Weighted clusters for the mixed-field Ising antiferromagnet on the kisrhombille lattice, J = (1, 1, 1), g = 1.5, h = 2

Spins 1/2 with Pauli matrices X, Y, Z sit on the infinite kisrhombille lattice (the dual of the tiling 4.6.12). Its 2D cell has six sites (A, B1, B2, C1 to C3), and B1(−1,0) is B1 shifted by (−1,0) cells. Each cell's 18 bonds form three symmetry classes:
class 1, J₁ = 1: A–B1, A–B1(−1,0), A–B1(−1,1), A–B2, A–B2(0,1), A–B2(−1,1) (making a connected net)
class 2, J₂ = 1: B1–C1, B1–C2, B1–C3(1,0), B2–C1, B2–C2(0,−1), B2–C3 (making a connected net)
class 3, J₃ = 1: A–C1, A–C1(−1,1), A–C2, A–C2(−1,0), A–C3, A–C3(0,1) (making a connected net)
H = Σ J ZᵢZⱼ − h Σ Xᵢ − g Σ Zᵢ counts each bond once, with g = 1.5 and h = 2. Bound the ground-state energy per site, e.

Bounds are rounded outwards (lower ones down, upper ones up). Gaps and percentages come from the printed numbers.

Let z₁, z₂, z₃ be the means of ⟨ZZ⟩ over each class, x(A), x(B), x(C) those of ⟨X⟩ over each letter's sites and m(A), m(B), m(C) those of ⟨Z⟩ over each letter's sites. Then e = z₁ + z₂ + z₃ − (1/3)x(A) − (2/3)x(B) − x(C) − 0.25 m(A) − 0.5 m(B) − 0.75 m(C). A site's X term anticommutes with its half of its bonds plus its Z term, of norm 7.5 at an A site, 4.5 at a B site and 3.5 at a C site. Their squares add, so e ≥ −(1/6)√(2² + 7.5²) − (1/3)√(2² + 4.5²) − (1/2)√(2² + 3.5²) ≥ −4.9508.

Any state bounds e from above. These repeat a unit along the given cell vectors, perhaps with commuting or disjoint gates on top, so that interval arithmetic can evaluate them on the infinite lattice.
optimized unit | repeated by | e ≤
six unentangled spins | (1,0) (0,1) | −2.7756
six spins with 18 commuting gates exp(−iθSᶻSᶻ), one a bond, in local axes | (1,0) (0,1) | −2.7964
one 12-site cluster | (1,0) (1,−2) | −2.7907
one 12-site cluster joined by three 4-site gates | (1,0) (1,−2) | −2.7966

For Anderson's cluster bound, spread one cell's total couplings, 6 for z₁, 6 for z₂, 6 for z₃, −2 for x(A), −4 for x(B), −6 for x(C), −1.5 for m(A), −3 for m(B) and −4.5 for m(C), over the matching terms in a cluster, to make an operator W. Averaged over its symmetry copies, ⟨W⟩ = 6e in the ground state, so e ≥ λ/6 for its lowest eigenvalue λ. The weights can be tuned, and other terms added with weights that cancel over equivalent places, since neither changes that average. These are six of 48 clusters tried with tuned weights, each the best trade-off of bound and simplicity in its size range, except IV, picked as a weaker contrast:
I, C1 with its four neighbours: C1, B1, B2, A, A(1,−1)
II, B1 with its six neighbours: B1, C1, C2, C3(1,0), A, A(1,0), A(1,−1)
III, C1 with its four neighbours and four further sites: C1, B1, B2, A, A(1,−1), C2, C3, C2(0,−1), C3(1,0)
IV, a class-1 hexagon with three of its 28 neighbours: A, B1, A(1,0), B1(0,1), A(0,1), B1(−1,1), C2, C1(0,1), C3(0,1)
V, B1 with its six neighbours and three further sites: B1, C1, C2, C3(1,0), A, A(1,0), A(1,−1), B2, B2(1,0), B2(0,1)
VI, A with its twelve neighbours: A, C1, C2, C3, C2(−1,0), C3(0,1), C1(−1,1), B1, B2, B1(−1,0), B2(0,1), B1(−1,1), B2(−1,1)

The table has certified lower bounds on e, with the number of free weights in brackets. The gap is from a row's best bound to the best trial state's energy, relative to that energy's magnitude, 2.7966.
cluster | sites | bonds by class | equal weights | tuned weights | added pair terms | added three-site terms | gap | seconds
I | 5 | 4+2+2 | −2.8167 | none free | none free | none free | 0.72% | <0.1
II | 7 | 3+3+6 | −2.8112 | none free | none free | none free | 0.52% | <0.1
III | 9 | 4+6+6 | −2.8119 | −2.8054 (4) | −2.8044 (17) | −2.8042 (67) | 0.27% | 8
IV | 9 | 6+3+6 | −2.8267 | none free | none free | none free | 1.1% | <0.1
V | 10 | 9+6+6 | −2.8303 | −2.8025 (4) | −2.8021 (13) | −2.8020 (45) | 0.19% | 1
VI | 13 | 6+12+6 | −2.8028 | none free | none free | not run | 0.22% | 5
On V, tuned weights close 82% of the gap from −2.8303, added pair terms 1.2% and added three-site terms 0.30%. The 7 sites of II beat the 9 of IV by 0.0155.

Number the sites of V from 1 to 10. Each row's terms share its weight evenly.
for | terms | equal weight | mean in a ground state of that W | tuned weight
z₁ | 1–5, 1–6, 1–7 | 2 | −0.308 | 4.2
z₁ | 5–8, 5–10, 6–9, 6–10, 7–8, 7–9 | 4 | −0.719 | 1.8
z₂ | 1–2, 1–3, 1–4 | 3 | 0.129 | 4.5
z₂ | 2–8, 3–10, 4–9 | 3 | 0.502 | 1.5
z₃ | 2–5, 2–7, 3–5, 3–6, 4–6, 4–7 | 6 | −0.668 | 6
x(A) | 5, 6, 7 | −2 | 0.354 | −2
x(B) | 1 | −1 | 0.911 | −3.9
x(B) | 8, 9, 10 | −3 | 0.641 | −0.1
x(C) | 2, 3, 4 | −6 | 0.686 | −6
m(A) | 5, 6, 7 | −1.5 | −0.926 | −1.5
m(B) | 1 | −0.75 | 0.311 | −3.5
m(B) | 8, 9, 10 | −2.25 | 0.758 | 0.5
m(C) | 2, 3, 4 | −4.5 | 0.705 | −4.5
Equal weights let z₁ be −0.719 on 5–8 but −0.308 on the equivalent 1–5. Tuning gives these two terms the weights 0.30 and 1.4, and both means become −0.681 in a mixture of the tuned W's lowest states. With these rounded weights, interval Cholesky factorization proves W ≥ −16.8165, so e ≥ −2.8028. The table's −2.8025 comes from a separate certificate, with the weights tuned to seven decimals.

The best lower bound is the table's entry for V with added three-site terms, whose certificate isn't printed. So −2.8020 ≤ e ≤ −2.7966, which is 0.0210 to 0.0264 below the unentangled state's −2.7756.
uncertified mean | optimum of cluster V | best trial state | difference × coefficient in e
z₁ | −0.6817 | −0.6921 | −0.0104
z₂ | 0.4418 | 0.4517 | 0.0099
z₃ | −0.6405 | −0.6461 | −0.0056
x(A) | 0.3302 | 0.2975 | 0.0109
x(B) | 0.6818 | 0.6777 | 0.0027
x(C) | 0.7337 | 0.7304 | 0.0033
m(A) | −0.9374 | −0.9520 | 0.0037
m(B) | 0.7162 | 0.7229 | −0.0034
m(C) | 0.6660 | 0.6738 | −0.0059
The last column adds up to 0.0052, which differs from cluster V's gap of 0.0054 owing to rounding.

Retuning cluster V, without added terms, at other values of g gives these bounds, beside some of its uncertified means:
g | e ≥ | m(A) | m(B) | m(C)
0 | −2.3771 | 0.00 | 0.00 | 0.00
0.5 | −2.4615 | −0.85 | 0.58 | 0.40
1 | −2.6119 | −0.91 | 0.65 | 0.56
2 | −3.0241 | −0.95 | 0.77 | 0.74
2.5 | −3.2699 | −0.95 | 0.81 | 0.80
3.5 | −3.8128 | −0.95 | 0.88 | 0.87
Used as a trial state at another g, the original ground state has energy e + (−(1/6)m(A) − (1/3)m(B) − 0.5 m(C))(g − 1.5), which can't be below that row's bound. Since e ≤ −2.7966, g = 2 gives (1/6)m(A) + (1/3)m(B) + 0.5 m(C) ≤ (−3.0241 + 2.7966)/(−0.5) ≤ 0.455 and g = 1 gives (1/6)m(A) + (1/3)m(B) + 0.5 m(C) ≥ (−2.6119 + 2.7966)/0.5 ≥ 0.369.